Choosing moments to bound the energy of a Möbius ladder with 6 rungs in the Hubbard model

The 12 sites have one orbital each, and the 18 bonds are 1–2–…–12, 1–7, 1–12, 2–8, 3–9, 4–10, 5–11 and 6–12. The Hamiltonian is H = −t Σ hᵢⱼ + U Σ nᵢ↑nᵢ↓, where hᵢⱼ = Σσ (c†ᵢσ cⱼσ + h.c.) hops along a bond. Here t = 1 and U = 12, so energies are in units of t.

E₀ is the lowest energy of this finite lattice model with six electrons. Which of 11 families of constraints raise a lower bound on it most cheaply?

Bounds are rounded outwards (lower ones down, upper ones up, after a tiny safety margin that can shift even round values). Unless stated otherwise, gaps and percentages come from the printed numbers.

The one-electron levels are −3, −2 (twice), −0.732 (twice), 0 (twice), 1 (three times) and 2.732 (twice), so six free electrons close a shell below a gap of 1.268, at a total of −14.00. With the interaction, the best determinant found, which breaks spin symmetry with |n↑ − n↓| up to 0.62, gives E₀ ≤ −8.538, and a Lanczos vector of spin 0 over 48,400 determinants gives E₀ ≤ −10.923. Their difference, 2.385, serves as the correlation energy.

A ground state makes the matrix ⟨A†B⟩ positive semidefinite for A, B in any list of operators, and has ⟨A†(Σnᵢ − 6)⟩ = 0, so the least ⟨H⟩ under these conditions is a lower bound. The first list has 1, cᵢσ, nᵢ, nᵢ↑nᵢ↓, cᵢ↑cᵢ↓, the spins Sᵢ and their adjoints. Averaging over spin rotations and the 24 permutations of the sites that preserve H leaves 38 unknown moments, and the bound is −14.001, which up to rounding is no better than dropping the interaction.

At site 1 the equations of motion are
  [c₁↑, H] = −c₂↑ − c₇↑ − c₁₂↑ + 12n₁↓c₁↑,
  [n₁↓c₁↑, H] = 12n₁↓c₁↑ − (n₁↓c₂↑ − S⁻₁c₂↓ + c†₂↓c₁↑c₁↓) − (n₁↓c₇↑ − S⁻₁c₇↓ + c†₇↓c₁↑c₁↓) − (n₁↓c₁₂↑ − S⁻₁c₁₂↓ + c†₁₂↓c₁↑c₁↓).
They suggest some of these 11 candidates, each taken together with adjoints, spin-rotated images and i ↔ j:
- Hubbard operators: nᵢ↓cᵢ↑ on the 12 sites
- bond hops: c†ᵢσ cⱼσ′ on the 18 bonds
- bond pairs: cᵢσ cⱼσ′ on the 18 bonds
- spin-dressed electrons: Sᶻᵢcⱼ↑ + S⁻ᵢcⱼ↓ on the 18 bonds
- pair-dressed holes: c†ⱼ↓cᵢ↑cᵢ↓ on the 18 bonds
- electron triples: cᵢ↑cᵢ↓cⱼ↑ on the 18 bonds
- spin twists: Sᵢ×Sⱼ on the 18 bonds
- distant charge dressings: nᵢcₖ↑ on the 24 pairs i, k two bonds apart
- distant hops: c†ᵢσ cₖσ′ on the 24 pairs i, k two bonds apart
- two-site density matrices: ρ ⪰ 0 on the 18 bonds
- three-site density matrices: ρ ⪰ 0 on the 36 connected triples

Each round tries every candidate left. The table gives the share of the remaining gap that it closes, and in brackets the moments that it adds. Of those that close at least 2% and a third of the round's largest share, the best per added moment is kept. A row ends when its family is kept. We stop after six rounds. Figures for sets whose bounds aren't printed use unrounded values.

candidate | round 1 | round 2 | round 3 | round 4 | round 5 | round 6
Hubbard operators | 62% (12)
bond hops | 32% (68) | 0.1% (66) | 6% (61) | 3% (61) | 3% (57) | 1% (57)
bond pairs | 0% (33) | 0% (31) | 0% (29) | 0% (29) | 1% (24) | 0% (24)
spin-dressed electrons | 0% (52) | 52% (63)
pair-dressed holes | 35% (49) | 2% (62) | 10% (101) | 18% (101)
electron triples | 0% (43) | 0% (39) | 0% (37) | 0% (37) | 4% (25)
spin twists | 0% (11) | 0% (11) | <0.1% (11) | 0.3% (11) | 0% (11) | 0% (11)
distant charge dressings | 0% (77) | 8% (90) | 8% (151) | 7% (151) | 4% (206) | 3% (206)
distant hops | 0% (97) | 0% (95) | 2% (88) | 1% (88) | 0.1% (86) | 0% (86)
two-site density matrices | 0% (4) | 5% (0) | 7% (0)
three-site density matrices | 38% (118) | 11% (110) | 19% (92) | 13% (92) | 7% (74) | 4% (74)

round | added | moments | largest block | seconds for the kept set | E₀ ≥ | gap/correlation energy
1 | Hubbard operators | 50 | 6 | 0.05 | −12.093 | 49%
2 | spin-dressed electrons | 113 | 15 | 0.1 | −11.488 | 24%
3 | two-site density matrices | 113 | 15 | 0.1 | −11.448 | 22%
4 | pair-dressed holes | 214 | 24 | 0.2 | −11.356 | 18%
5 | electron triples | 239 | 24 | 0.2 | −11.340 | 17%
6 | three-site density matrices | 313 | 24 | 0.4 | −11.325 | 17%

The spin-dressed electrons work together with the Hubbard operators: they raise the bound by under 0.001 in round 1, but by 0.605 in round 2. Once the Hubbard operators are in, the gain from three-site density matrices falls from 1.170 to 0.133. Leaving one family out of the final set multiplies its gap by 1.29 (Hubbard operators), 2.5 (spin-dressed electrons), 1.00 (two-site density matrices), 1.13 (pair-dressed holes), 1.01 (electron triples) and 1.04 (three-site density matrices).

Here are some uncertified moments of the optima found, beside the symmetry-averaged trial state's. Spin correlations are left out where the energy needn't fix them yet.

moment | round 1 | round 2 | round 6 | trial state
⟨n₁↑n₁↓⟩ | 0.003 | 0.004 | 0.004 | 0.006
⟨h₁₂⟩ | 0.713 | 0.633 | 0.630 | 0.598
⟨h₁₇⟩ | 0.653 | 0.751 | 0.734 | 0.768
⟨S₁·S₂⟩ | – | −0.024 | −0.033 | −0.032
⟨S₁·S₇⟩ | – | −0.119 | −0.097 | −0.128

The mean occupations per one-electron orbital, each rounded on its own, are:

level | round 1 | round 2 | round 6 | trial state
−3.000 | 1.796 | 1.819 | 1.763 | 1.723
−2.000 | 1.582 | 1.585 | 1.588 | 1.681
−0.732 | 0.520 | 0.337 | 0.362 | 0.221
0.000 | 0.000 | 0.095 | 0.098 | 0.080
1.000 | 0.000 | 0.041 | 0.034 | 0.081
2.732 | 0.000 | 0.012 | 0.019 | 0.035

With the multipliers checked in interval arithmetic, the families kept give −11.325 ≤ E₀ ≤ −10.923. For other values of U, here is the bracket with the first list and Hubbard operators, and the share of it that one more family closes.

U | −8 | −2 | 1 | 2 | 4 | 8 | 16
E₀ ≤ | −27.844 | −15.920 | −13.335 | −12.816 | −12.090 | −11.311 | −10.696
E₀ ≥ | −28.971 | −16.261 | −13.412 | −13.052 | −12.639 | −12.267 | −11.992
bond hops | 0% | 0% | 0% | 0% | 0% | 0% | 0.1%
bond pairs | 0% | 0% | 0% | 0% | 0% | 0% | 0%
spin-dressed electrons | 21% | 36% | 56% | 56% | 54% | 52% | 51%
pair-dressed holes | 12% | 15% | 31% | 25% | 11% | 4% | 2%
electron triples | 0% | 0% | 0% | 0% | 0% | 0% | 0%
spin twists | 0% | 0% | 0% | 0% | 0% | 0% | 0%
distant charge dressings | 14% | 12% | 20% | 20% | 15% | 10% | 6%
distant hops | 0% | 0% | 0% | 0% | 0% | 0% | 0%
two-site density matrices | 9% | 2% | 11% | 12% | 9% | 6% | 4%
three-site density matrices | 19% | 17% | 38% | 33% | 24% | 15% | 9%